Handy–Bessis bounds for the potential 0.25x⁴ − 6x² on x > 0

A particle is held in x > 0 by a hard wall, where ψ = 0. It has H = ½p² + V, with V = 0.25x⁴ − 6x² and ħ = m = 1. Bound the lowest level, E₀.

Bounds, including derived ones, are rounded outwards (lower ones down, upper ones up). Widths and widening factors come from the printed numbers.

The lowest state has no node, so μₜ = ∫xᵗψ dx are the moments of a positive measure. For a test function h, (H − E)h = R with
  R = −0.5h″ + (0.25x⁴ − 6x² − E)h.
At E = E₀, ∫Rψ dx = −σh(0), where σ = 0.5|ψ′| at x = 0. Taking h = xᵗ gives
  0.25μₜ₊₄ − 6μₜ₊₂ − Eμₜ − 0.5t(t − 1)μₜ₋₂ + σδₜ₀ = 0
With μ₀ = 1, in terms of E, μ₁, μ₂, μ₃ and μ₄,
  σ = E + 6μ₂ − 0.25μ₄
  μ₅ = 4Eμ₁ + 24μ₃
  μ₆ = 4 + 4Eμ₂ + 24μ₄
  μ₇ = 12μ₁ + 96Eμ₁ + 576μ₃ + 4Eμ₃

Their Hankel matrix must be positive, also when weighted by x. For instance,
  μ₃μ₅ − μ₄² = 4Eμ₁μ₃ + 24μ₃² − μ₄² ≥ 0
  μ₄μ₆ − μ₅² = 4μ₄ − 16E²μ₁² − 192Eμ₁μ₃ + 4Eμ₂μ₄ − 576μ₃² + 24μ₄² ≥ 0
Where that fails, some h has R > 0 and is not negative at a wall, which the integral above forbids at E₀. At E = −35,
  h = x⁴ − 14x³ + 71x² − 154x + 121.8
  h″ = 12x² − 84x + 142
  R = 0.25x⁸ − 3.5x⁷ + 11.75x⁶ + 45.5x⁵ − 360.55x⁴ + 434x³ + 1748.2x² − 5348x + 4192
R is positive for x > 0, with minimum 0.13 at x ≈ 3.46. As h > 0 too, the local energy E + R/h exceeds E, and E₀ > −35 (Barta).
At E = −32,
  h = x⁶ − 21x⁵ + 180x⁴ − 805.6x³ + 1987x² − 2567.4x + 1363.2
  h″ = 30x⁴ − 420x³ + 2160x² − 4833.6x + 3974
  R = 0.25x¹⁰ − 5.25x⁹ + 39x⁸ − 75.4x⁷ − 551.25x⁶ + 3519.75x⁵ − 5836.2x⁴ − 10164.8x³ + 54324.8x² − 79740x + 41635.4
R is positive for x > 0, with minimum 0.11 at x ≈ 3.95. Here h(0) = 1363.2, and h changes sign at x ≈ 2.68 and 4.23. Kept only where h < 0, so that hR < 0, the test function is a trial state of energy below E, so E₀ < −32.
The table has the best bounds found as more moments are used, each with an exactly checked h. Diagonalization guides the search for E. The interval's width is relative to the first excitation energy, E₁ − E₀ ≈ 4.77.

moments up to | matrix size | E₀ | width | seconds
x⁴ | 3 | ≥ −36.1 | — | 0.03
x⁶ | 4 | ≥ −36.1 | — | 0.05
x⁸ | 5 | ≥ −34.5 | — | 0.05
x¹⁰ | 6 | [−34.5, −32.5] | 0.42 | 0.06
x¹² | 7 | [−33.86, −32.8] | 0.22 | 0.04
x¹⁴ | 8 | [−33.77, −33.39] | 0.080 | 0.05
x¹⁶ | 9 | [−33.66, −33.48] | 0.038 | 0.06
x²⁰ | 11 | [−33.591, −33.562] | 0.0061 | 0.08
x²⁴ | 13 | [−33.5752, −33.5701] | 0.0011 | 0.1
x²⁸ | 15 | [−33.57211, −33.57143] | 1.4×10⁻⁴ | 0.2
x³² | 17 | [−33.571797, −33.57170] | 2.0×10⁻⁵ | 0.4
x⁴⁰ | 21 | [−33.57176039, −33.5717593] | 2.3×10⁻⁷ | 0.7

With moments up to x¹⁴: leaving out the matrix weighted by x widens the interval to [−34.6, −29.0], by a factor of 15. Leaving out the sign of σ widens the interval to [−33.77, −32.9], by a factor of 2.3. Any positive factor may multiply both the measure and the test function, which changes the recursion. With moments up to x¹⁴, and factors scaled to the diagonalized state's size:

factor | E₀ | width
exp(−0.2x) | [−33.74, −33.32] | 0.088
exp(−0.4x) | [−33.72, −33.26] | 0.096
exp(−x) | [−33.74, −33.21] | 0.11
exp(−0.03x²) | [−33.73, −33.34] | 0.082
exp(−0.07x²) | [−33.68, −33.31] | 0.078
exp(−0.16x²) | [−33.69, −33.36] | 0.069

With the factor exp(−0.16x²),
  R = −0.5h″ + 0.32xh′ + (0.25x⁴ − 6.0512x² + 0.16 − E)h
  0.25μₜ₊₄ − 6.0512μₜ₊₂ + [0.16(2t + 1) − E]μₜ − 0.5t(t − 1)μₜ₋₂ + σδₜ₀ = 0
At E = −34.2,
  h = x⁶ − 17x⁵ + 117x⁴ − 418x³ + 821.4x² − 847x + 361.23
  h′ = 6x⁵ − 85x⁴ + 468x³ − 1254x² + 1642.8x − 847
  h″ = 30x⁴ − 340x³ + 1404x² − 2508x + 1642.8
  R = 0.25x¹⁰ − 4.25x⁹ + 23.1988x⁸ − 1.6296x⁷ − 466.3604x⁶ + 1706.3316x⁵ − 725.26818x⁴ − 9468.3936x³ + 25861.125024x² − 28119.96x + 11590.4628
R is positive for x > 0, with minimum 0.040 at x ≈ 3.53. Also h > 0, so E₀ > −34.2.
At E = −33.2,
  h = x⁸ − 24x⁷ + 246x⁶ − 1405.7x⁵ + 4898x⁴ − 10663.4x³ + 14180.5x² − 10548.3x + 3369.45
  h′ = 8x⁷ − 168x⁶ + 1476x⁵ − 7028.5x⁴ + 19592x³ − 31990.2x² + 28361x − 10548.3
  h″ = 56x⁶ − 1008x⁵ + 7380x⁴ − 28114x³ + 58776x² − 63980.4x + 28361
  R = 0.25x¹² − 6x¹¹ + 55.4488x¹⁰ − 206.1962x⁹ − 228.1752x⁸ + 4985.92184x⁷ − 17442.7726x⁶ + 13250.01908x⁵ + 81010.0409x⁴ − 288081.01504x³ + 432359.78416x² − 323276.544x + 98224.352
R is positive for x > 0, with minimum 0.036 at x ≈ 3.10. Here h(0) = 3369.45, and h changes sign at x ≈ 2.49 and 4.49, so E₀ < −33.2.

moments up to | E₀ with this factor | width | seconds
x⁴ | ≥ −36.5 | — | 0.03
x⁶ | ≥ −35.4 | — | 0.04
x⁸ | [−35.1, −29.1] | 1.3 | 0.06
x¹⁰ | [−34.01, −30.9] | 0.65 | 0.06
x¹² | [−34.01, −33.30] | 0.15 | 0.07
x¹⁴ | [−33.69, −33.36] | 0.069 | 0.07
x¹⁶ | [−33.64, −33.50] | 0.029 | 0.09
x²⁰ | [−33.578, −33.556] | 0.0046 | 0.1
x²⁴ | [−33.5732, −33.5699] | 6.9×10⁻⁴ | 0.2
x²⁸ | [−33.57202, −33.57160] | 8.8×10⁻⁵ | 0.2
x³² | [−33.571793, −33.571749] | 9.2×10⁻⁶ | 0.4
x⁴⁰ | [−33.57176032, −33.57175996] | 7.5×10⁻⁸ | 0.7

Let E* be the lowest level for V = 0.25x⁴ − 3x². With test functions exp(−0.16x²) h,
  R = −0.5h″ + 0.32xh′ + (0.25x⁴ − 3.0512x² + 0.16 − E)h
  0.25μₜ₊₄ − 3.0512μₜ₊₂ + [0.16(2t + 1) − E]μₜ − 0.5t(t − 1)μₜ₋₂ + σδₜ₀ = 0
  σ = (−400 + 2500E + 7628μ₂ − 625μ₄)/2500
  μ₅ = (−1200μ₁ + 2500Eμ₁ + 7628μ₃)/625
  μ₆ = (2500 − 2000μ₂ + 2500Eμ₂ + 7628μ₄)/625
At E = −8.4,
  h = x⁴ − 14x³ + 64x² − 100x + 55.3
  h′ = 4x³ − 42x² + 128x − 100
  h″ = 12x² − 84x + 128
  R = 0.25x⁸ − 3.5x⁷ + 12.9488x⁶ + 17.7168x⁵ − 171.6118x⁴ + 171.84x³ + 414.06864x² − 846x + 409.368
R is positive for x > 0, with minimum 0.34 at x ≈ 2.47. Also h > 0, so E* > −8.4.
At E = −3,
  h = x⁴ − 15x² + 10x + 3
  h′ = 4x³ − 30x + 10
  h″ = 12x² − 30
  R = 0.25x⁸ − 6.8012x⁶ + 2.5x⁵ + 50.958x⁴ − 30.512x³ − 72.1536x² + 34.8x + 24.48
R is positive for x > 0, with minimum 1.8 at x ≈ 1.14. Here h(0) = 3, and h changes sign at x ≈ 0.935 and 3.44, so E* < −3.
Moments up to x⁴⁰ put E* in [−7.31218206, −7.31218204], and E* − E₀ in [26.25957790, 26.25957828].